Magnetization steps of spins 1/2 on a 15-site fragment of the face-centred cubic lattice

All 15 sites have spin s = 1/2. H = Σ J Sᵢ·Sⱼ over 24 bonds:
J = 1 on 1–5, 1–7, 2–6, 2–9, 3–7, 3–10, 4–9, 4–11, 5–7, 5–8, 5–12, 6–8, 6–9, 6–13, 7–10, 7–12, 7–14, 8–10, 8–11, 9–11, 9–13, 9–15, 10–14, 11–15
Bound the lowest energy E(S) of each total spin. With M the total Sᶻ, which M are provably the ground state's in H − hM?

Bounds on E(S) are rounded outwards (lower ones down, upper ones up), and the largest ε is rounded up. Gaps, steps and percentages come from the printed numbers.

The polarized state has E(15/2) = 24×0.25 = 6. A magnon Σ uᵢS⁻ᵢ lowers this by ε if εuᵢ = Σⱼ J sⱼ(uᵢ − uⱼ). Here Σⱼ J sⱼ is 1 on {1,2,3,4,12,13,14,15}, 2 on {5,6,8,10,11} and 3 on {7,9}, which leads to ε(ε − 1)⁴(ε − 3)(ε² − 3ε + 3/2)²(ε² − 5ε + 5)(ε³ − 6ε² + 9ε − 1) = 0. The largest ε is the top root of ε² − 5ε + 5, just under 3.6181. Magnons are bosons whose hard cores and SᶻSᶻ repulsion (J > 0) only raise the energy, so E(15/2 − k) ≥ 6 − 3.6181k, and ε is the saturation field.

For S = 9/2, split H − (41/14)M into solvable pieces and their symmetry images, whose minima add up to a lower bound. S(A) sums the spins on the sites A, and a ⊗ b → c gives the sizes of two spins and of their sum. M′ is a piece's own M:
  (11/35) S₅·S₈ − (11/35)M′ is least at 1/2 ⊗ 1/2 → 0: (11/35)×(−3/4) − (11/35)×0 = −33/140; likewise S₆·S₈, S₈·S₁₀ and S₈·S₁₁
  (57/70) S₅·S(1,12) − (171/140)M′ is least at 1/2 ⊗ 1 → 1/2: (57/70)×(−1) − (171/140)×(1/2) = −57/40; likewise S₆·S(2,13), S₁₀·S(3,14) and S₁₁·S(4,15)
  (4/7) S₇·S(1,3,12,14) − (10/7)M′ is least at 1/2 ⊗ 2 → 3/2: (4/7)×(−3/2) − (10/7)×(3/2) = −3; likewise S₉·S(2,4,13,15)
  (17/70) S₇·S(1,3,5,10,12,14) is least at 1/2 ⊗ 3 → 5/2: (17/70)×(−2) = −17/35; likewise S₉·S(2,4,6,11,13,15)
  (3/20) S₈·S(5,6) − (9/40)M′ is least at 1/2 ⊗ 1 → 1/2: (3/20)×(−1) − (9/40)×(1/2) = −21/80; likewise S₈·S(5,11), S₈·S(6,10) and S₈·S(10,11)
  (13/140) S(1,5,7)² − (39/140)M′ is least at spin 1/2: (13/140)×(3/4) − (39/140)×(1/2) = −39/560 [8 images]
  (27/70) S(5,10)·S(7,8) − (27/70)M′ is least at 1 ⊗ 1 → 0: (27/70)×(−2) − (27/70)×0 = −27/35; likewise S(6,11)·S(8,9)
Bonds in several pieces get their full J: 57/70 + 13/70 = 1 on 1–5; 4/7 + 17/70 + 13/70 = 1 on 1–7; 27/70 + 17/70 + 2×13/70 = 1 on 5–7; 27/70 + 11/35 + 2×3/20 = 1 on 5–8 (and bonds equivalent by symmetry). The pieces' fields total 10/7 + 171/140 + 39/140 = 41/14 on 1, 2, 3, 4, 12, 13, 14, 15; 171/140 + 27/70 + 11/35 + 2×39/140 + 2×9/40 = 41/14 on 5, 6, 10, 11; 10/7 + 27/70 + 4×39/140 = 41/14 on 7, 9; 2×27/70 + 4×11/35 + 4×9/40 = 41/14 on 8. Subtract the squares' s(s+1) terms, 117/70. The sum is −4×33/140 − 4×57/40 − 2×3 − 2×17/35 − 4×21/80 − 8×39/560 − 2×27/35 − 117/70 = −2581/140, so at M = S, E(S) ≥ −2581/140 + (41/14)S.

A moment bound minimizes ⟨H⟩ requiring only ⟨O†O⟩ ≥ 0 for spin polynomials O of a given degree (at degree 3, scalars and vectors on connected sites), and that S² acts as S(S+1) in the moments used. From degree 2 it also uses two facts about a sector's lowest state: ⟨[H, Sᵢ·Sⱼ×Sₖ]⟩ = 0, and ⟨[O, [H, O]]⟩ ≥ 0 for O = Σ c Sᵢ·Sⱼ. At S = 9/2 the sizes are 16 (<0.1 s), 255 (0.3 s) and 612 (0.8 s) moments. Certified bounds on E(S), with the pieces retuned for each S:
S | multiplets | magnons ≥ | pieces ≥ | degree 1 ≥ | degree 2 ≥ | degree 3 ≥ | trial ≤
13/2 | 14 | 2.381 | 2.000 | −7.961 | 2.381 | 2.381 | 2.382
11/2 | 90 | −1.237 | −2.000 | −9.547 | −1.150 | −1.139 | −1.138
9/2 | 350 | −4.855 | −5.258 | −10.734 | −3.703 | −3.684 | −3.680
7/2 | 910 | −8.473 | −6.965 | −11.549 | −4.961 | −4.843 | −4.804
5/2 | 1638 | −12.091 | −7.645 | −11.966 | −6.038 | −5.898 | −5.851
3/2 | 2002 | −15.709 | −7.750 | −11.873 | −6.880 | −6.836 | −6.826
1/2 | 1430 | −19.327 | −7.750 | −11.583 | −6.726 | −6.655 | −6.639

Relative to the spectrum's width, about 6 + 6.826 = 12.826, the worst gaps to the trial energies are 98.9% for magnons (at S = 1/2), 17% for pieces (at S = 7/2), 81% for degree 1 (at S = 13/2), 1.5% for degree 2 (at S = 5/2) and 0.37% for degree 3 (at S = 5/2).

M = S is lowest wherever its trial energy − hS is below the lower bound − hS′ of every other spin S′. That proves these steps below saturation:
  M = 3/2 between h = 0 and −5.898 + 6.826 = 0.928
  M = 5/2 between h = −5.851 + 6.836 = 0.985 and −4.843 + 5.851 = 1.008
  M = 7/2 between h = −4.804 + 5.898 = 1.094 and −3.684 + 4.804 = 1.12
  M = 9/2 between h = −3.68 + 4.843 = 1.163 and −1.139 + 3.68 = 2.541
  M = 11/2 between h = −1.138 + 3.684 = 2.546 and 2.381 + 1.138 = 3.519
  M = 13/2 between h = 2.382 + 1.139 = 3.521 and 6 − 2.382 = 3.618
The widest of these, at 3/5 of the full M, spans 38% of the saturation field. With the upper and lower bounds swapped, the same test shows that S = 1/2 is never lowest at any h ≥ 0.